Casimir inequalities for a spin-(1, ½, 1, ½, 3/2) Heisenberg strip with five sites, one square and one pendant spin per cell

Each cell n ∈ ℤ has spins aₙ, bₙ, cₙ, dₙ and fₙ of lengths 1, ½, 1, ½ and 3/2 (ħ = 1), and

H = Σₙ [aₙ·bₙ + aₙ·dₙ + bₙ·cₙ + cₙ·dₙ + dₙ·fₙ + dₙ·aₙ₊₁].

Bound the ground-state energy per cell, e, in exact rationals by adding angular momenta.

Bounds and percentage ranges are rounded outwards (lower ends down, upper ends up), but a fraction's decimal after ≈ is rounded to the nearest. The gap and percentages come from the printed bounds.

Averaged over n, let x = ⟨aₙ·bₙ⟩, y = ⟨aₙ·dₙ⟩, z = ⟨bₙ·cₙ⟩, u = ⟨cₙ·dₙ⟩, v = ⟨dₙ·fₙ⟩ and w = ⟨dₙ·aₙ₊₁⟩, so that e = x + y + z + u + v + w. A block here is two groups of spins, with one coupling inside each and one between them. The pairs in a group of total length A add up to [A(A + 1) − Σs(s + 1)]/2, and groups of lengths A ≥ B have a scalar product in [−B(A + 1), AB]. A block's lowest level is a linear inequality on the means, and a linear program combines these.

Single bonds give x ≥ −1, y ≥ −1, z ≥ −1, u ≥ −1, v ≥ −5/4 and w ≥ −1, so e ≥ −1 − 1 − 1 − 1 − 5/4 − 1 = −25/4 = −6.25.

Blocks of three spins:
- b₁·(a₁ + c₁) ≥ −½×(2 + 1), so x + z ≥ −3/2 (the last optimum had −2).
- d₁·(a₁ + f₁) ≥ −½×(5/2 + 1), so y + v ≥ −7/4 (was −9/4).
- d₁·(c₁ + a₂) ≥ −½×(2 + 1), so u + w ≥ −3/2 (was −2).
Then e = (x + z) + (y + v) + (u + w) ≥ −3/2 − 7/4 − 3/2 = −19/4 = −4.75. An optimal point is x = −1, y = −3/4, z = −1/2, u = −3/4, v = −1, w = −3/4.

Blocks of four spins:
- d₁·(a₁ + c₁ + f₁) ≥ −½×(7/2 + 1), so y + u + v ≥ −9/4 (was −5/2).
- d₁·(a₁ + c₁ + a₂) ≥ −½×(3 + 1), so y + u + w ≥ −2 (was −9/4).
- d₁·(a₁ + f₁ + a₂) ≥ −½×(7/2 + 1), so y + v + w ≥ −9/4 (was −5/2).
- d₁·(c₁ + f₁ + a₂) ≥ −½×(7/2 + 1), so u + v + w ≥ −9/4 (was −5/2).
Then e = (x + z) + (1/3)(y + u + v) + (1/3)(y + u + w) + (1/3)(y + v + w) + (1/3)(u + v + w) ≥ −3/2 − 3/4 − 2/3 − 3/4 − 3/4 = −53/12 ≈ −4.4167. An optimal point is x = −1, y = −2/3, z = −1/2, u = −2/3, v = −11/12, w = −2/3.

Blocks of five spins:
- d₁·(a₁ + c₁ + f₁ + a₂) ≥ −½×(9/2 + 1), so y + u + v + w ≥ −11/4 (was −35/12).
Then e = (x + z) + (y + u + v + w) ≥ −3/2 − 11/4 = −17/4 = −4.25. An optimal point is x = −1/2, y = −1, z = −1, u = −1/2, v = −3/4, w = −1/2. Such blocks of six gain nothing in x, y, z, u, v and w alone.

All two-group blocks of up to six among seven consecutive spins (ordered a₁, b₁, c₁, d₁, f₁, a₂, …), with 30 unknowns, stay at −17/4.

From above, take products of blocks in which two groups at full length are coupled to their least total spin. The projection theorem gives the moments, and a bond between blocks has their product. Periods of 1 and 2 cells were searched.
- Single spins, repeated every cell: point a₁, c₁, f₁ up and b₁, d₁ down. Then x = −1/2, y = −1/2, z = −1/2, u = −1/2, v = −3/4 and w = −1/2, so e ≤ −13/4 = −3.25.
- Pairs: nothing lower was found.
- Up to five spins, repeated every cell: couple a₁ + c₁ + f₁ (spin 7/2) with b₁ + d₁ (spin 1) to total spin 5/2, pointing up, so that, for example, ⟨a₁·b₁⟩ = −9/14, ⟨b₁·f₁⟩ = −27/28, ⟨aᶻ₁⟩ = 45/49, ⟨fᶻ₁⟩ = 135/98 and ⟨bᶻ₁⟩ = −5/14. Then x = −9/14, y = −9/14, z = −9/14, u = −9/14, v = −27/28 and w = −225/686, so e ≤ −5301/1372 ≈ −3.8637.

Numerically, locally translation-invariant density matrices on 8 spins certify e ≥ −4.169 (2 s for the best cluster tried), and a matrix-product state of bond dimension 32 certifies e ≤ −4.149 (1 s). The gap between the rational bounds −17/4 and −5301/1372 is 0.386, about 9.3% of |e| ≈ 4.149. By the numerical bounds, the rational lower bound's own error is 20 to 27% of that gap.

The matrix-product state has x = −0.706, y = −0.585, z = −0.774, u = −0.602, v = −0.929 and w = −0.554 (uncertified). Its excess over −17/4 is the sum of each inequality's slack times its multiplier:

inequality | slack | multiplier | product
x + z ≥ −3/2 | 0.020 | 1 | 0.020
y + u + v + w ≥ −11/4 | 0.080 | 1 | 0.080

These products, from the rounded means, add up to 0.100.

With coupling J on the w bonds, e = x + y + z + u + v + Jw. The inequalities above give:

J | optimal x, y, z, u, v, w | e ≥
0 to 1 | −1/2, −1, −1, −1/2, −3/4, −1/2 | −15/4 − (1/2)J
1 to 4 | −1/2, −1/2, −1, −1/2, −3/4, −1 | −13/4 − J